From density inequalities to an energy bound: Kr¹⁸⁺

Kr¹⁸⁺ (argon-like krypton) has 18 electrons and a fixed nucleus, with H = Σᵢ(−½∇ᵢ² − 36/rᵢ) + W (continuum, nonrelativistic, atomic units), where W sums 1/rᵢⱼ over 153 pairs. A state with density ρ has kinetic energy T ≥ K∫ρ^(5/3) with K = 2.235 (Lieb–Thirring, with Frank, Hundertmark, Jex and Nam's constant), and ⟨W⟩ ≥ D(ρ) − C∫ρ^(4/3) with C = 1.68 (Lieb–Oxford), where D is the Hartree energy. Use them to bound Kr¹⁸⁺'s lowest energy E.

Bounds are rounded outwards (lower ones down, upper ones up). Gaps and percentages come from the printed numbers.

The Hartree–Fock determinant [Ne] 3s² 3p⁶ ¹S gives E ≤ −2577. It has T = 2577 against K∫ρ^(5/3) = 1872, and a repulsion 73 below its Hartree energy against the allowance C∫ρ^(4/3) = 154 (ρ spherically averaged). So Lieb–Thirring gives away 705, or 27% of T, and Lieb–Oxford 81.

Without W, Lieb–Thirring gives E ≥ −1.471 × 36² × 18^(1/3) ≥ −4997, where the exact shells give −36²(2/2 + 8/8 + 8/18) ≥ −3168. To keep W, use D(ρ) ≥ ∫Vρ − D(σ), which drops D(ρ − σ) ≥ 0. Here σ is a sum of Gaussians of charges q and radii a, with the potential V = Σq erf(r/a)/r. Then E ≥ 18μ − D(σ) + ∫min[Kρ^(5/3) − Cρ^(4/3) − (36/r − V + μ)ρ], minimized over ρ at each point. With (q, a) = (0.22, 0.0055), (1.3, 0.026), (4.9, 0.08), (11.6, 0.22) and μ = −35, E ≥ −4267. That is still 1099 below the bare shells.

Instead, apply Lieb–Thirring only to a share ε of T, just to tame the concave term, and keep the rest exact. As f(ρ) = εKρ^(5/3) − Cρ^(4/3) ≥ −C²ρ/(4εK), that costs about εT + 18C²/(4εK) = 2577ε + 5.68/ε, which suggests ε ≈ 0.047. The full bound is best at ε = 0.045, which leaves 18 electrons in h = −0.4775∇² − 36/r + V − C²/(0.18K), a shift of about 7.02. Then (q, a) = (1.3, 0.025), (6.8, 0.11), (9.9, 0.38) gives D(σ) ≤ 616.15 (the unrounded sum of self-energies near 27.0, 168, 103 and cross terms near 88.4, 38.1, 192) and, per electron, the lower bounds 1s² −555.26, 2s² −98.21, 2p⁶ −91.40, 3s² −36.51, 3p⁶ −34.25, so E ≥ −2133.86 − 616.15 ≥ −2751.

A better line under f is a tangent to its convex envelope g, taken at the local value of σ: f(ρ) ≥ g(σ) + g′(σ)(ρ − σ). For ε = 0.062, g = f above ρ = (C/(2εK))³ = 223, where the determinant has about 5.6 electrons. Now h = −0.469∇² − 36/r + V + g′(σ), with (q, a) = (0.2, 0.013), (1.3, 0.03), (6.6, 0.11), (10, 0.38). The tables give its terms at a few radii (adding V's parts as rounded), and then its filled levels beside the unscreened ones.

r | σ | V | g′(σ)
0.02 | 7970 | 10 + 43 + 67 + 30 = 150 | 47.4
0.05 | 1290 | 4 + 26 + 63 + 30 = 123 | 2.98
0.1 | 420 | 2.0 + 13.0 + 52.9 + 29.0 = 96.9 | −3.82
0.2 | 57.5 | 1.0 + 6.5 + 32.7 + 27.2 = 67.4 | −5.09
0.5 | 5.79 | 0.4 + 2.6 + 13.2 + 18.7 = 34.9 | −5.09
1 | 0.0322 | 0.2 + 1.3 + 6.6 + 10.0 = 18.1 | −5.09

subshell | electrons | −36²/(1.876n²) | determinant's orbital energy | level ≥
1s | 2 | −691 | −545 | −533.20
2s | 2 | −173 | −94.9 | −95.69
2p | 6 | −173 | −88.1 | −89.98
3s | 2 | −76.8 | −31.5 | −34.57
3p | 6 | −76.8 | −28.8 | −32.53

With D(σ) ≤ 626.68 (the unrounded sum of self-energies near 1.23, 22.5, 158, 105 and cross terms near 8.97, 13.4, 5.94, 84.9, 38.5, 188) and ∫[σg′(σ) − g(σ)] ≤ 38.54, E ≥ −2061.98 − 626.68 − 38.54 ≥ −2728. Other shares, with σ refitted, give:

ε | constant shift: E ≥ | tangent: E ≥ | gain
0.02 | −2841 | −2841 | none
0.03 | −2773 | −2769 | 4
0.1 | −2841 | −2742 | 99
0.2 | −3161 | −2818 | 343

Evaluating each step in the determinant splits the gap (uncertified):

step | constant, ε = 0.045 | tangent, ε = 0.062
Lieb–Oxford | 81.0 | 81.0
Lieb–Thirring on εT | 31.7 | 43.7
replacing f by a line | 56.7 | 22.5
D(ρ − σ) | 0.2 | 0.4
the rest (orbital relaxation, mesh and rounding) | 4.4 | 3.4

The pointwise, constant and tangent bounds miss the determinant by 66%, 6.8% and 5.9% of its energy. In the last, Lieb–Oxford causes 54% of the gap. The bound −2728 closes 74% of the bare shells' gap. Onsager's smearing, which needs no share of T, gives the best bound, E ≥ −2642. The pointwise, constant and tangent bounds took 0.4, 0.6 and 3 seconds, but the constant one started from the σ of Onsager's bound, which took 2.